Overlapping pair projectors on a graph of eight sites and eight bonds

Each site has d states, and Pᵢⱼ projects two sites on the pair state (i,j) = Σₖ|kk⟩/√d. Enclose the lowest eigenvalue E₀ of
  (a) H = −3P₁₂ − 4P₂₃ − 4P₂₄ − P₃₅ − P₄₅ − P₅₆ − 4P₆₇ − 4P₆₈, with d = 3
  (b) H = −2P₁₂ − 2P₂₃ − 2P₂₄ − 4P₃₅ − 4P₄₅ − 2P₅₆ − 3P₆₇ − 4P₆₈, with d = 3
  (c) H = −P₁₂ − 2P₂₃ − 2P₂₄ − 2P₃₅ − 2P₄₅ − 2P₅₆ − 2P₆₇ − 2P₆₈, with d = 3

Bounds, including intermediate ones, are rounded outwards (lower ones down, upper ones up). Percentages come from the rounded numbers as printed.

(a) Giving each term its own lowest eigenvalue, E₀ ≥ −22. Two projectors that share a site obey PP′P = P/d², so their ranges overlap by 1/d. Divide each bond's coupling into weights w for its two ends. Around one site, Σ wP is then at most the top eigenvalue of the Gram matrix with diagonal w and other entries √(ww′)/d. That matrix is diagonal plus rank one, so a number λ, no less than any w, is at least that eigenvalue if Σ w/(dλ − (d − 1)w) ≤ 1. Split −H into the left sides of
  3P₁₂ + 3P₂₃ + 3P₂₄ ≤ 5, as 3/9 + 3/9 + 3/9 = 1
  P₂₃ + P₃₅ ≤ 4/3, as 1/2 + 1/2 = 1
  P₂₄ + P₄₅ ≤ 4/3, as 1/2 + 1/2 = 1
  P₅₆ + 4P₆₇ + 4P₆₈ ≤ 5.53, as 1/14.59 + 4/8.59 + 4/8.59 ≤ 0.9999
So E₀ ≥ −3959/300 ≥ −13.1967.

For an upper bound, take a + b + c with a = (1,7)(2,3)(4,5)(6,8), b = (1,7)(2,4)(3,5)(6,8), c = (1,8)(2,3)(4,5)(6,7). Two such products, drawn together, form loops, and overlap by d^(loops − pairs). Pᵢⱼ multiplies that by 1 if i and j are an odd number of steps apart on a loop, by 1/d if an even number, and by 1/d² if on different loops. So
  ⟨a|H|a⟩ = −(9 + 13/9) = −94/9
  ⟨a|b⟩ = 1/3, ⟨a|H|b⟩ = −(1/3)(14 + 8/9) = −134/27
  ⟨a|c⟩ = 1/3, ⟨a|H|c⟩ = −(1/3)(13 + 9/9) = −14/3
  ⟨b|H|b⟩ = −(9 + 13/9) = −94/9
  ⟨b|c⟩ = 1/9, ⟨b|H|c⟩ = −(1/9)(18 + 4/9) = −166/81
  ⟨c|H|c⟩ = −(9 + 13/9) = −94/9
and ⟨H⟩ = [−94/9 + 2·(−134/27) + 2·(−14/3) − 94/9 + 2·(−166/81) − 94/9]/[1 + 2·(1/3) + 2·(1/3) + 1 + 2·(1/9) + 1] = −4430/369 ≤ −12.0054.

Hence −13.1967 ≤ E₀ ≤ −12.0054, a gap of 12% of the trial energy's depth below the spectrum's mean (at −22/9). Numerically (uncertified) E₀ ≈ −12.8881, so the upper bound has 74% of the slack.

(b) Term by term, E₀ ≥ −23. Split −H into the left sides of
  2P₁₂ + 2P₂₃ + 2P₂₄ ≤ 10/3, as 2/6 + 2/6 + 2/6 = 1
  4P₃₅ + 4P₄₅ + P₅₆ ≤ 5.53, as 4/8.59 + 4/8.59 + 1/14.59 ≤ 0.9999
  P₅₆ + 3P₆₇ + 4P₆₈ ≤ 4.96, as 1/12.88 + 3/8.88 + 4/6.88 ≤ 0.9969
So E₀ ≥ −4147/300 ≥ −13.8234.

For an upper bound, take 2a + 2b + c with a = (1,2)(3,5)(4,7)(6,8), b = (1,2)(3,7)(4,5)(6,8), c = (1,2)(3,5)(4,8)(6,7). So
  ⟨a|H|a⟩ = −(10 + 13/9) = −103/9
  ⟨a|b⟩ = 1/3, ⟨a|H|b⟩ = −(1/3)(14 + 9/9) = −5
  ⟨a|c⟩ = 1/3, ⟨a|H|c⟩ = −(1/3)(13 + 10/9) = −127/27
  ⟨b|H|b⟩ = −(10 + 13/9) = −103/9
  ⟨b|c⟩ = 1/9, ⟨b|H|c⟩ = −(1/9)(19 + 4/9) = −175/81
  ⟨c|H|c⟩ = −(9 + 14/9) = −95/9
and ⟨H⟩ = [4·(−103/9) + 8·(−5) + 4·(−127/27) + 4·(−103/9) + 4·(−175/81) − 95/9]/[4 + 8·(1/3) + 4·(1/3) + 4 + 4·(1/9) + 1] ≤ −12.6124.

Hence −13.8234 ≤ E₀ ≤ −12.6124, a gap of 12% of the trial energy's depth below the spectrum's mean (at −23/9). Numerically E₀ ≈ −13.6489, so the upper bound has 86% of the slack.

(c) Term by term, E₀ ≥ −15. Split −H into the left sides of
  P₁₂ + 2P₂₃ + 2P₂₄ ≤ 2.91, as 1/6.73 + 2/4.73 + 2/4.73 ≤ 0.9943
  2P₃₅ + 2P₄₅ + P₅₆ ≤ 2.91, as 2/4.73 + 2/4.73 + 1/6.73 ≤ 0.9943
  P₅₆ + 2P₆₇ + 2P₆₈ ≤ 2.91, as 1/6.73 + 2/4.73 + 2/4.73 ≤ 0.9943
So E₀ ≥ −8.73.

For an upper bound, take 2a + 2b + c with a = (1,7)(2,3)(4,5)(6,8), b = (1,7)(2,4)(3,5)(6,8), c = (1,8)(2,3)(4,5)(6,7). So
  ⟨a|H|a⟩ = −(6 + 9/9) = −7
  ⟨a|b⟩ = 1/3, ⟨a|H|b⟩ = −(1/3)(10 + 5/9) = −95/27
  ⟨a|c⟩ = 1/3, ⟨a|H|c⟩ = −(1/3)(8 + 7/9) = −79/27
  ⟨b|H|b⟩ = −(6 + 9/9) = −7
  ⟨b|c⟩ = 1/9, ⟨b|H|c⟩ = −(1/9)(12 + 3/9) = −37/27
  ⟨c|H|c⟩ = −(6 + 9/9) = −7
and ⟨H⟩ = [4·(−7) + 8·(−95/27) + 4·(−79/27) + 4·(−7) + 4·(−37/27) − 7]/[4 + 8·(1/3) + 4·(1/3) + 4 + 4·(1/9) + 1] = −975/121 ≤ −8.0578.

Hence −8.73 ≤ E₀ ≤ −8.0578, a gap of 11% of the trial energy's depth below the spectrum's mean (at −5/3). Numerically E₀ ≈ −8.5505, so the upper bound has 73% of the slack.